Bosons with attraction between neighbours on the simple cubic lattice at filling 1

Each site of the infinite simple cubic lattice holds any number of bosons, n = b†b. A site has 6 neighbours.
H = −Σ_⟨ij⟩ K_ij − Σ_⟨ij⟩ n_i n_j + Σ u_i, with K_ij = b_i†b_j + h.c. and u = 10n(n − 1).
Bound e, the lowest energy per site at mean density ⟨n⟩ = 1.

Bounds and percentage ranges are rounded outwards (lower ends down, upper ends up). Gaps and other percentages come from the printed numbers.

Anderson's bound writes H as a sum of overlapping cluster Hamiltonians h, each at least its lowest level. Single bonds need no chemical potential here. Each h conserves N = Σ n, so small N can be diagonalized (levels at or near the minimum are rounded down, to certified floors). For the tail of large N, h is bounded by a sum of one-site floors, since ±K_ij ≤ n_i + n_j, and 2n_i n_j ≤ n_i² + n_j².
A bond has h = −K₁₂ − n₁n₂ + (1/6)(u₁ + u₂). On |1, 1⟩, |2, 0⟩ (symmetrized) it is [−1, −2; −2, 10/3]. For N = 0…3 the lowest levels are 0, −1, −1.782, −0.941. For whole n the floor is (7/6)n² − (8/3)n ≥ n − 8/3 on each end, so h ≥ N − 16/3, which is at least −1.3334 from N = 4 on. So e ≥ 3 × (−1.782) ≥ −5.346.

For the star of bonds around a site, let h be 0.6u − 1.16n at the centre, plus the mean of 0.4u + 1.31n − 3K − 3n n_centre over its 6 neighbours. For N = 0…10 the lowest levels are 0, −1.876, −2.618, −3.185, −3.628, −3.958, −4.162, −4.1954, −3.92, −3.439, −2.792, and none is below −1.994 from there to N = 15. For whole n the floor is 4.5n² − 10.16n ≥ n − 6.66 on the centre and (5/12)n² − (569/600)n ≥ n − 2.23 on each of 6 tips, so h ≥ N − 20.04, which is at least −4.04 from N = 16 on. The stars add up to H with u replaced by u + 0.15n, so e ≥ −0.15 − 4.1954 ≥ −4.346.

Trial states bound e from above. The best Gutzwiller product of one-site states that was found has probabilities P(0), P(1), … ≈ 0.125, 0.754, 0.118, 0.003, <0.001, … with |⟨b⟩| = 0.76. From its unrounded amplitudes, on-site energy 2.548, neighbours' interaction −3 and hopping −3.482 give e ≤ −3.934. Products of clusters of 2 sites, holding 1/6 of the bonds, give −3.949. Those of 4 sites, holding 1/3 of the bonds, give −3.965.

In the table, a cluster's bonds first have equal weights within a class, each with its share of its ends. Then each u, n, K_ij and n_i n_j gets its own weight. The chemical potential is optimized for every entry. Sectors up to the listed N are certified one by one, on symmetric states, which hold the lowest level by Perron–Frobenius. Gaps from the reweighted bounds to −3.965 are relative to T = 3.46, the size of the hopping energy in the cluster product.
clusters | sites | N ≤ | states in the largest sector | e ≥ (equal) | e ≥ (reweighted) | gap | seconds
bonds | 2 | 24 | 13 | −5.346 | −5.346 | 40% | 0.1
4-rings | 4 | 8 | 29 | −4.730 | −4.730 | 22% | 0.06
two 4-rings on one bond | 6, 6 | 12 | 1596 | −4.545 | −4.491 | 15% | 2
stars | 7 | 17 | 797 | −4.372 | −4.346 | 11% | 1

Once averaged over the lattice's symmetries, a state has the same ⟨n⟩, ⟨u⟩ and ⟨K⟩ throughout each class, and reweighting exploits that. The optimum of the equally weighted stars has these uncertified averages:
part | averages | its best share of the class's u or K
α: 1 site of degree 6 | ⟨n⟩ = 1.00, ⟨u⟩ = 2.14 | 0.60
β: 6 sites of degree 1 | ⟨n⟩ = 1.00, ⟨u⟩ = 1.60 | 0.40
6 bonds α–β | ⟨K⟩ = 1.12 | 1.00
After reweighting, ⟨u⟩ = 1.97 on sites and ⟨K⟩ = 1.14 on bonds. Leaving the weights of n or of u unoptimized gives −4.351 or −4.372. With all weights free, also making equivalent sites agree on every P(n) up to n = 4 adds nothing visible. At the reweighted optimum (−4.346) the 7-site cluster has N = 7, and P(n) ≈ 0.097, 0.808, 0.094, 0.001, <0.001, … on a site of degree 6, against 0.121, 0.761, 0.115, 0.003, <0.001, … in the cluster product. Thus −4.346 ≤ e ≤ −3.965, and the Gutzwiller bound is too high by 0.89% to 12% of T.

With the hopping scaled by s, using reweighted stars:
s | e ≥ | Gutzwiller e ≤ | its largest |⟨b⟩|
1/4 | −3.044 | −3.000 | 0
1/2 | −3.220 | −3.000 | 0
3/4 | −3.631 | −3.212 | 0.59
5/4 | −5.303 | −4.899 | 0.83
3/2 | −6.408 | −5.998 | 0.87
2 | −8.859 | −8.419 | 0.92
As e is concave in s, the true hopping energy at s = 1 is at least (−6.408 + 3.965)/0.5 = −4.886 and at most (−3.965 + 3.22)/0.5 = −1.49.